Using the spin of an open shell in a 2-RDM bound: 5 electrons in 5 orbitals of C₃⁺ as a chain with spacing 1.35 Å and an angle of 75°

C₃⁺, as a chain with spacing 1.35 Å and an angle of 75°. It lies in the yz plane. We keep 5 electrons in 5 localized ROHF/cc-pVDZ orbitals of the doublet, and freeze the other 12. Filled in the mean field: 1 = σ(C1–C2–C3), 2 = πx(C1–C2–C3). Half filled: 3 = sp(C1). Empty: 4 = π*(C1–C2), 5 = πx*(C1–C2).

H = Σ h_pq E_pq + ½ Σ (pq|rs)(E_pq E_rs − δ_qr E_ps), where E_pq = a_p†a_q + b_p†b_q, and a and b annihilate up and down electrons. Our bounds are for this finite model, defined by these rounded integrals, with h_pq = h_qp, (pq|rs) = (qp|rs) = (rs|pq) and all others zero. All energies are in millihartree.
h11 = −2567, h22 = −2450, h33 = −2374, h44 = −2219, h55 = −2192, h13 = 58, h14 = 52, h25 = 14, h34 = 6
(11|11) = 491, (11|22) = 414, (11|33) = 354, (11|44) = 430, (11|55) = 434, (22|22) = 452, (22|33) = 388, (22|44) = 413, (22|55) = 448, (33|33) = 616, (33|44) = 488, (33|55) = 455, (44|44) = 518, (44|55) = 460, (55|55) = 500
(12|12) = 32, (13|13) = 21, (14|14) = 103, (15|15) = 39, (23|23) = 15, (24|24) = 13, (25|25) = 116, (34|34) = 46, (35|35) = 38, (45|45) = 23
(11|13) = −6, (11|14) = 57, (11|25) = −59, (11|34) = 2, (22|13) = −10, (22|14) = −9, (22|25) = −11, (22|34) = 3, (33|13) = −32, (33|14) = −94, (33|25) = 97, (33|34) = −10, (44|13) = −20, (44|14) = −51, (44|25) = 46, (44|34) = −5, (55|13) = −15, (55|14) = −15, (55|25) = 12, (55|34) = −3
(12|15) = −26, (12|23) = −1, (12|24) = 2, (12|35) = 1, (12|45) = −18, (13|14) = 15, (13|25) = −16, (13|34) = −12, (14|25) = −82, (14|34) = 1, (15|23) = −2, (15|24) = −14, (15|35) = −2, (15|45) = 8, (23|24) = 1, (23|35) = 19, (24|35) = 1, (24|45) = 4, (25|34) = −3, (35|45) = 1

How cheaply can we narrow the window on the energy E of the lowest doublet, and how much comes from its spin alone? The variational 2-RDM (two-electron reduced density matrix) lower bound, or bootstrap, is a semidefinite program. Its unknowns are the one- and two-body moments (expectation values), and it minimizes ⟨H⟩ under conditions that the true state meets. The moments that it finds, the minimizer, need not be those of any state. They can be taken real, and averaged over spin rotations and the changes of orbitals' signs that leave H unchanged. For an open shell, averaging over rotations makes the program smaller but the bound weaker. We start with the sum rules ⟨N⟩ = 5, ⟨E_pq N⟩ = 5⟨E_pq⟩ and ⟨S²⟩ = ¾, and with ⟨O†O⟩ ≥ 0 for every O that removes two electrons (the P condition), adds two (Q) or moves one (G). Our plan from the start is to take the state with Sz = S in place of the average over rotations. In the first step we compare that with some cheap conditions, and then we set a target for the gap. At each later step we try further conditions, going on to larger ones, up to a limit, if none gains much. We shortlist them by their results, and from that list keep the cheapest that meets the target, or else the cheapest that gains at least nine tenths as much as the best.

For orbital 1, say, α1 = a1†a1, β1 = b1†b1, α1′ = 1 − α1, n1 = E11, m1 = 2 − n1, q1 = n1 − 1, S1 is its spin, and z1, s1 and d1 project on zero, single and double occupation. A configuration lists the number of electrons in each orbital. The upper bound comes from a trial state, here the lowest doublet eigenvector, at −8475.136. Its main configurations, with their weights rounded down, are 22100 94.2%, 11111 1.6%, 20102 1.5%, 02120 0.87%, 21101 0.71%, 12110 0.50%. Numbers are computed in floating point unless they are called proved. Proved bounds are rounded outwards. Unproved energies and gains can be off by 1 in their last digit, as we round them so that they add up. Working uses the printed numbers, an expectation value given without working uses the unrounded moments, and a 0 may be a small number rounded.

Step 1. P, Q and G give −8482.592, which leaves a gap of 7.456. We show a few of the moments, rounded, in units of 10⁻⁴. We mostly pick ones that differ a lot from the trial state's, or that a test below depends on.
moment | meaning | trial state | minimizer
d5 | πx*(C1–C2) doubly occupied | 174 | 277
m2 | holes in πx(C1–C2–C3) | 578 | 721
q3 | excess electrons in sp(C1) | 10 | 19
z1 | σ(C1–C2–C3) empty | 113 | 185
m1q3 | holes in σ(C1–C2–C3) times excess electrons in sp(C1) | 16 | −107
S1·S2 | spin correlation of σ(C1–C2–C3) and πx(C1–C2–C3) | −62 | −100
E41E52 | electrons from σ(C1–C2–C3) to π*(C1–C2) and from πx(C1–C2–C3) to πx*(C1–C2) | 2384 | 2651
Against the trial state, the minimizer changes the terms of H that move no electrons by +7.92. Among the others, it saves most on moving two electrons from σ(C1–C2–C3) and πx(C1–C2–C3) to π*(C1–C2) and πx*(C1–C2) (−4.01), then an electron from πx(C1–C2–C3) to πx*(C1–C2) (−3.30), then a pair from σ(C1–C2–C3) to πx*(C1–C2) (−2.87).

In this step we search separately for inequalities that involve the total spin, and reserve up to two numbered tests for them, even if other kinds of test promise more. To find the other numbered tests, we scan thousands of simple inequalities and equations at the minimizer, and pick a few that it breaks, favouring short ones with a large estimated gain.

(1) While σ(C1–C2–C3) holds one electron, the other orbitals have spin 0 or 1, to make ½ in all. Then S1·S = ½(S² + S1² − (S − S1)²) is ¾ or −¼. So S1·S ≥ −¼ s1.
⟨S1·S⟩ = ⟨¾ s1 + S1·S2 + S1·S3 + S1·S4 + S1·S5⟩ = ¾(161) + (−100) + (−24) + (−120) + 52 ≈ −71
⟨¼ s1 + S1·S⟩ = ¼(161) + (−71) ≈ −31, which is impossible. The trial state gives 47. Mixing in 31/78 ≈ 40% of the trial state would repair it, so alone it can close at most that much of the gap.

(2) W = 3 S1·S4 + 2 S1·S2 vanishes unless σ(C1–C2–C3) has an unpaired electron. If only orbital 4 has one too, W ≥ −9/4, and if only 2 has, W ≥ −3/2. If both have, W is 5/4 in the quartet and −5/4 ± ½√7 in the doublets. So, rounding down, W ≥ −(21/8) s1.
⟨(21/8) s1 + 3 S1·S4 + 2 S1·S2⟩ = (21/8)(161) + 3(−120) + 2(−100) ≈ −137, which is impossible. The trial state gives 126. So alone it can close at most 137/263 ≈ 52% of the gap.

(3) An orbital that is empty or doubly occupied acts as a spin ½ (Anderson's pseudospin), which adding a pair flips. W = ¼[(n1 − 1)(n3 − 1) − (E13² + E31²)] is a product of the pseudospins of σ(C1–C2–C3) and sp(C1). It is ¼ or −¾ if neither is singly occupied, and otherwise 0. So W ≤ ¼(1 − s3).
⟨¼(1 − s3) − W⟩ = ⟨¼ − ¼ q3 − ¼ s3 + ¼ m1q3 + ½ E31²⟩ = 2500 − ¼(19) − ¼(9977) + ¼(−107) + ½(−5) = −28.25, which is impossible. The trial state gives 2.8.

Erdahl's T1 condition is ⟨O†O + OO†⟩ ≥ 0 for any sum O of products of three annihilators. The three-body terms cancel. T2 is like T1, but for products of a creator followed by two annihilators. Braces limit O to some orbitals. Three sets in braces give the orbitals for each of O's three factors. Doublet or quartet limits O to that spin. We can ask that a few orbitals have a positive reduced density matrix, with only the electron numbers and spins that the other orbitals can complete. Its higher moments are new unknowns, shared with any other condition on those orbitals.
A condition's cost is its number of Lagrange multipliers: one for an equation or inequality, and r(r + 1)/2 for each spin block with r rows, which makes 1000 for P, Q and G. Its least eigenvalue is that of its matrix at the current minimizer, in the moments' units, with a row for each distinct product of operators. Its gain is the rise in the bound when we add it and solve again. A density matrix has a row for each allowed state. Higher moments are chosen to make the least eigenvalue as large as possible, even where kept conditions share them.
Instead of averaging over rotations, we can take the member |ψ⟩ of the multiplet with Sz = S. Its up and down moments are then separate unknowns, the sum rules say that N↑ − 3, N↓ − 2 and S₊ = Σ a_p†b_p annihilate it, and each block has one change in Sz instead of one spin.
To search for good orbitals for a type of condition, we estimate the gains of many choices, solve with up to three of the most promising, and list the best. Other candidates may just take the orbitals of a numbered test. In all we solve with 16 conditions, and list 10.
condition | cost | least eigenvalue | gain
(1) alone | 1 | – | 0.032
(2) alone | 1 | – | 0.222
(1) for every choice of orbitals | 5 | – | 0.059
density matrix of {1,3} | 15 | −14 | 0.413
(3) for every choice of orbitals | 20 | – | 0.323
quartet T2 on {1,4,5} | 45 | −36 | 0.513
quartet T1 | 55 | −35 | 0.821
(2) for every choice of orbitals | 60 | – | 0.240
doublet T2 on {1,4,5}†{3}{2,3,4,5} | 231 | −130 | 2.296
P, Q and G for Sz = S | 2795 | – | 5.070
Taking Sz = S gains most in this table, but we put a low cap on the others' cost. Adding all of T1 instead would gain 5.894 at a cost of 875. As planned, we take Sz = S from now on, and the gap falls to 2.386. We set a target of 0.3.

Step 2.
moment | meaning | trial state | minimizer
m1q3 | holes in σ(C1–C2–C3) times excess electrons in sp(C1) | 16 | −59
q3n4 | excess electrons in sp(C1) times electrons in π*(C1–C2) | 0 | −76
α3 − β3 | spin density of sp(C1) | 9855 | 9816
α4 − β4 | spin density of π*(C1–C2) | 63 | 90
E41E52 | electrons from σ(C1–C2–C3) to π*(C1–C2) and from πx(C1–C2–C3) to πx*(C1–C2) | 2384 | 2555

The negative eigenvalues of the whole T1 matrix, over spin orbitals, add up to −715 in those units, with most weight on products of the orbitals 125 (15%), 145 (11%), 334 (11%) and 225 (10%). Those of T2 add up to −3282, led by 4†25 (6%), 2†14 (6%), 5†25 (4%) and 5†14 (4%).

(4) W = ¼[(n1 − 1)(n3 − 1) + (E13² + E31²)] is a product of the pseudospins of σ(C1–C2–C3) and sp(C1). It is ¼ or −¾ if neither is singly occupied, and otherwise 0. So W ≤ ¼(1 − s3).
⟨¼(1 − s3) − W⟩ = ⟨½ − ¼ α1′ − ¼ β1′ − ½ α3 − ½ β3 + ¼ α1′α3 + ¼ β1′α3 + ¼ α1′β3 + ¼ β1′β3 + ½ α3β3 − a3†b3†b1a1⟩ = 5000 − ¼(263) − ¼(240) − ½(9918) − ½(103) + ¼(225) + ¼(179) + ¼(3) + ¼(37) + ½(25) − (−3) = −9.75, which is impossible. The trial state gives 7.9.

(5) In a doublet, the spins of σ(C1–C2–C3) and sp(C1) are correlated equally along every axis, since 3 S1z S3z − S1·S3 has spin 2, which can't couple ½ to ½.
⟨3 S1z S3z − S1·S3⟩ = ⟨−½ α1′α3 + ½ β1′α3 + ½ α1′β3 + a1†b3†b1a3 − ½ β1′β3⟩ = −½(225) + ½(179) + ½(3) + 24 − ½(37) = −16, which is impossible.

(6) X = α1′ + α3 + β3 − 1 takes integer values, so X(X − 1) ≥ 0.
⟨½X(X − 1)⟩ = ⟨1 − α1′ − α3 − β3 + α1′α3 + α1′β3 + α3β3⟩ = 10000 − 263 − 9918 − 103 + 225 + 3 + 25 = −31, which is impossible. The trial state gives 6.2. So alone it can close at most 31/37.2 ≈ 83% of the gap.

Spin-resolved P, Q and G count only the part of O|ψ⟩ whose spin equals its Sz = M ≥ 0. With O′ = [S₊, O] and O″ = [S₊, O′], its squared norm is ⟨O†O⟩ − ⟨O′†O′⟩/(2M + 2) + ⟨O″†O″⟩/(2(2M + 2)(2M + 3)). The quadrupole sum rules say that all two-body operators of spin 2 have zero expectation in a doublet.
We solve with 24 conditions, and list 12. From a long list like this one we also drop some at random, but never the best of all.
condition | cost | least eigenvalue | gain
(6) alone | 1 | – | 0.114
(6) for every choice of orbitals | 20 | – | 0.114
(4) for every choice of orbitals | 20 | – | 0.041
density matrix of {1,3} | 26 | – | 0.226
quadrupole sum rules | 55 | – | 0.108
T1 on {1,2}{1,2}{2,5} | 58 | −36 | 0.404
T1 on {1,2,5} | 92 | −36 | 0.419
T2 on {1,3} | 116 | −36 | 0.212
density matrix of {1,3,5} | 205 | – | 0.297
spin-resolved P | 380 | −4.2 | 0.012
spin-resolved Q | 380 | −5.6 | 0.015
spin-resolved G | 1600 | −18 | 0.260
We keep T1 on {1,2}{1,2}{2,5}, and the gap falls to 1.982.

Step 3.
moment | meaning | trial state | minimizer
d5 | πx*(C1–C2) doubly occupied | 174 | 197
m2 | holes in πx(C1–C2–C3) | 578 | 644
α2 − β2 | spin density of πx(C1–C2–C3) | 54 | 71
α3 − β3 | spin density of sp(C1) | 9855 | 9827
E41E52 | electrons from σ(C1–C2–C3) to π*(C1–C2) and from πx(C1–C2–C3) to πx*(C1–C2) | 2384 | 2495

The negative eigenvalues of T1 add up to −476, led by 145 (13%), 124 (11%), 125 (7%) and 144 (7%). Those of T2 add up to −2240, led by 2†14 (5%), 5†14 (4%), 2†15 (4%) and 1†15 (4%).

(7) This tests the amplitude for moving an electron from πx(C1–C2–C3) to πx*(C1–C2) with the T2 operators u = a5†b2b5, v = a1†b1b2, w = a4†b4b5 and x = a3†b3b5, writing (u,v) for ⟨u†v + vu†⟩.
(u,u) = ⟨β2α5′β5 + β2′α5β5′⟩ = ⟨β5 + β2′α5 − β2′β5 − α5β5⟩ = 298 + 235 − 282 − 197 = 54
(v,v) = ⟨α1′β1β2 + α1β1′β2′⟩ = ⟨α1′ − α1′β1′ − α1′β2′ + β1′β2′⟩ = 259 − 141 − 97 + 53 = 74
(w,w) = ⟨α4′β4β5 + α4β4′β5′⟩ = ⟨α4 − α4β4 − α4β5 + β4β5⟩ = 279 − 123 − 102 + 31 = 85
(x,x) = ⟨α3′β3β5 + α3β3′β5′⟩ = ⟨α3 − α3β3 − α3β5 + β3β5⟩ = 9921 − 20 − 279 + 16 = 9638
(u,v) = ⟨a1†b5†b1a5⟩ = −27
(u,w) = ⟨−a5†b4†b2a4⟩ = 27
(u,x) = ⟨−a5†b3†b2a3⟩ = 723
(v,w) = 0
(v,x) = 0
(w,x) = ⟨−a3†b4†b3a4⟩ = 11
For O = 13u + 4v − 3w − x, (O,O) = 169(54) + 16(74) + 9(85) + 9638 + 104(−27) − 78(27) − 26(723) − 24(0) − 8(0) + 6(11) = −2933, which is impossible. The trial state gives 1128. So alone it can close at most 2933/4061 ≈ 72% of the gap.

(8) In a doublet, the spins of πx(C1–C2–C3) and πx*(C1–C2) are correlated equally along every axis, since 3 S2z S5z − S2·S5 has spin 2, which can't couple ½ to ½.
⟨3 S2z S5z − S2·S5⟩ = ⟨−½ α2′α5 + ½ β2′α5 + ½ α2′β5 + a2†b5†b2a5 − ½ β2′β5⟩ = −½(276) + ½(235) + ½(180) + 62 − ½(282) = −9.5, which is impossible.

We solve with 15 conditions, and list 12.
condition | cost | least eigenvalue | gain
(7) alone | 1 | – | 0.049
(7) with any coefficients | 10 | −15 | 0.051
quadrupole sum rules | 55 | – | 0.151
T1 on {1,2,5} | 92 | −1.9 | 0.015
T1 on {1,4,5} | 92 | −8.2 | 0.029
T2 on {1,3} | 116 | −7.3 | 0.011
T2 on {3,4}†{1,4}{1,4} | 116 | −3.0 | 0.004
density matrix of {1,4,5} | 205 | – | 0.205
spin-resolved P | 380 | −4.9 | 0.014
spin-resolved Q | 380 | −12 | 0.036
T1 on {2,5}{1,2,4}{1,4,5} | 526 | −30 | 0.648
spin-resolved G | 1600 | −18 | 0.181
The last addition has raised the gain of the quadrupole sum rules from 0.108 to 0.151. We keep T1 on {2,5}{1,2,4}{1,4,5}, and the gap falls to 1.334.

Step 4.
moment | meaning | trial state | minimizer
m2 | holes in πx(C1–C2–C3) | 578 | 627
α3 − β3 | spin density of sp(C1) | 9855 | 9834
α4 − β4 | spin density of π*(C1–C2) | 63 | 75
E13E43 | electrons from sp(C1) to σ(C1–C2–C3) and from sp(C1) to π*(C1–C2) | 5 | 16
E41E52 | electrons from σ(C1–C2–C3) to π*(C1–C2) and from πx(C1–C2–C3) to πx*(C1–C2) | 2384 | 2504
Against the trial state, the minimizer changes the terms of H that move no electrons by +3.13. Among the others, it saves most on moving two electrons from σ(C1–C2–C3) and πx(C1–C2–C3) to π*(C1–C2) and πx*(C1–C2) (−1.85), then a pair from πx(C1–C2–C3) to πx*(C1–C2) (−0.84), then a pair from σ(C1–C2–C3) to π*(C1–C2) (−0.75).

The negative eigenvalues of T1 add up to −243, led by 145 (12%), 233 (7%), 123 (7%) and 144 (7%). Those of T2 add up to −1153, led by 2†14 (4%), 5†25 (3%), 1†35 (3%) and 1†14 (3%).

T2′ extends T2 by letting each of its two squares add its own single annihilators, on any of the same orbitals, to O.
(9) This tests the amplitude for moving two electrons from sp(C1) to σ(C1–C2–C3) and π*(C1–C2) with the T2′ operators u = b1†a3b3, v = α3′a4, w = β3a4 and x = b1†a3b4.
(u,u) = ⟨β1′α3β3 + β1α3′β3′⟩ = ⟨1 − β1′ − α3 − β3 + β1′α3 + β1′β3 + α3β3⟩ = 15
(v,v) = ⟨α3′α4 + α3′α4′⟩ = ⟨1 − α3⟩ = 77
(w,w) = ⟨β3α4 + β3α4′⟩ = ⟨β3⟩ = 89
(x,x) = ⟨β1′α3β4 + β1α3′β4′⟩ = ⟨1 − β1′ − α3 − β4 + β1′α3 + β1′β4 + α3β4⟩ = 218
(u,v) = ⟨−a4†b1†b3a3⟩ = −11
(u,w) = ⟨a4†b1†b3a3⟩ = 11
(u,x) = ⟨−b4†b3 + b4†b3β1′ + b4†b3α3⟩ = 47
(v,w) = ⟨β3 − α3β3⟩ = 70
(v,x) = ⟨−a3†b4†b1a4⟩ = −19
(w,x) = 0
For O = 6u + 3v − 3w − x, (O,O) = 36(15) + 9(77) + 9(89) + 218 + 36(−11) − 36(11) − 12(47) − 18(70) − 6(−19) + 6(0) = −250, which is impossible. The trial state gives 151. So alone it can close at most 250/401 ≈ 62% of the gap.

We solve with 22 conditions, and list 12.
condition | cost | least eigenvalue | gain
(9) alone | 1 | – | 0.013
density matrix of {1,3} | 26 | – | 0.007
quadrupole sum rules | 55 | – | 0.122
T2 on {1,3} | 116 | −0.39 | 0.000
density matrix of {1,3,4} | 205 | – | 0.155
spin-resolved Q | 380 | −2.7 | 0.014
spin-resolved P | 380 | −2.2 | 0.013
T1 on {1,3,4,5} | 620 | −9.6 | 0.118
density matrices of {1,2,3}, {1,3,4}, {1,3,5} and {1,4,5} | 820 | – | 0.233
spin-resolved G | 1600 | −7.7 | 0.082
T2 on {1,2,4,5}†{3}{1,3,4,5} | 1796 | −14 | 0.138
all of T1 | 2660 | −21 | 0.422
We keep all of T1, and the gap falls to 0.912.

Step 5.
moment | meaning | trial state | minimizer
m2 | holes in πx(C1–C2–C3) | 578 | 609
n4 | electrons in π*(C1–C2) | 425 | 450
α3 − β3 | spin density of sp(C1) | 9855 | 9852
α5 − β5 | spin density of πx*(C1–C2) | 42 | 46
E41E52 | electrons from σ(C1–C2–C3) to π*(C1–C2) and from πx(C1–C2–C3) to πx*(C1–C2) | 2384 | 2506

The negative eigenvalues of T2 add up to −110, led by 5†25 (12%), 4†14 (11%), 2†15 (7%) and 5†24 (6%).

We solve with 15 conditions, and list 11.
condition | cost | least eigenvalue | gain
quadrupole sum rules | 55 | – | 0.024
spin-resolved P | 380 | −0.97 | 0.005
spin-resolved Q | 380 | −0.75 | 0.008
density matrices of {1,2,3}, {1,2,4}, {1,2,5} and {1,3,4} | 820 | – | 0.065
density matrices of {1,2,3}, {1,3,4}, {1,3,5} and {1,4,5} | 820 | – | 0.019
T2 on {1,2,3} | 1422 | 2.2 | 0.000
spin-resolved G | 1600 | −3.1 | 0.051
T2′ on {1,2,3} | 1896 | 0.98 | 0.000
T2′ on {1,2,4,5}†{1,2,4}{1,2,4} | 3348 | −5.3 | 0.076
T2′ on {1,2,3,4,5}†{1,2,4}{1,2,4} | 5210 | −5.4 | 0.143
T2 on {1,2,4,5}†{1,4,5}{1,2,3,4,5} | 15852 | −9.7 | 0.378
The last addition has cut the gain of the density matrices of {1,2,3}, {1,3,4}, {1,3,5} and {1,4,5} from 0.233 to 0.019. We keep T2 on {1,2,4,5}†{1,4,5}{1,2,3,4,5}, and the gap falls to 0.534.

Step 6.
moment | meaning | trial state | minimizer
m2 | holes in πx(C1–C2–C3) | 578 | 600
s3 | sp(C1) singly occupied | 9984 | 9973
α2 − β2 | spin density of πx(C1–C2–C3) | 54 | 61
α3 − β3 | spin density of sp(C1) | 9855 | 9839
E41E52 | electrons from σ(C1–C2–C3) to π*(C1–C2) and from πx(C1–C2–C3) to πx*(C1–C2) | 2384 | 2440

The negative eigenvalues of T2 add up to −78, led by 5†25 (9%), 4†14 (9%), 1†14 (5%) and 3†34 (5%).

We solve with 8 conditions, and list 7.
condition | cost | least eigenvalue | gain
quadrupole sum rules | 55 | – | 0.037
spin-resolved P | 380 | −0.56 | 0.003
spin-resolved Q | 380 | −0.02 | 0.000
T2 on {1,2,3} | 1422 | 3.8 | 0.000
spin-resolved G | 1600 | −1.0 | 0.023
T2′ on {1,2,3,4,5}†{1,2,4}{1,2,4} | 5210 | 0.12 | 0.000
T2′ on {1,2,4,5}†{1,4,5}{1,2,3,4,5} | 18362 | −5.8 | 0.199
The last addition has raised the gain of the quadrupole sum rules from 0.024 to 0.037. We keep T2′ on {1,2,4,5}†{1,4,5}{1,2,3,4,5}, and the gap falls to 0.335.

We stop here, as the conditions have grown too costly.

The bound falls short of the target. All three spin-resolved conditions and the quadrupole sum rules, in place of our additions, would leave 2.002. Leaving out each addition in turn would lose 0.000, 0.000, 0.069, 0.000 and 0.199. For comparison, P, Q and G for Sz = S would leave 0.912 with all of T1 at a cost of 2660, or 0.166 with all of T2′ at a cost of 36960.

For the conditions that we kept, the Lagrange multipliers write H as a constant plus terms with nonnegative expectation values (a sum-of-squares certificate, too long to print). Rounding them and the trial state, checking in exact arithmetic and rounding the result outwards proves −8475.471 ≤ E ≤ −8475.135.
Evaluating the certificate in the trial state shows where the remaining gap is, rounded so as to add up: 0.001 in P, 0.004 in Q, 0.180 in G, 0.011 in all of T1 and 0.139 in T2′ on {1,2,4,5}†{1,4,5}{1,2,3,4,5}. The other conditions have under 0.001 each.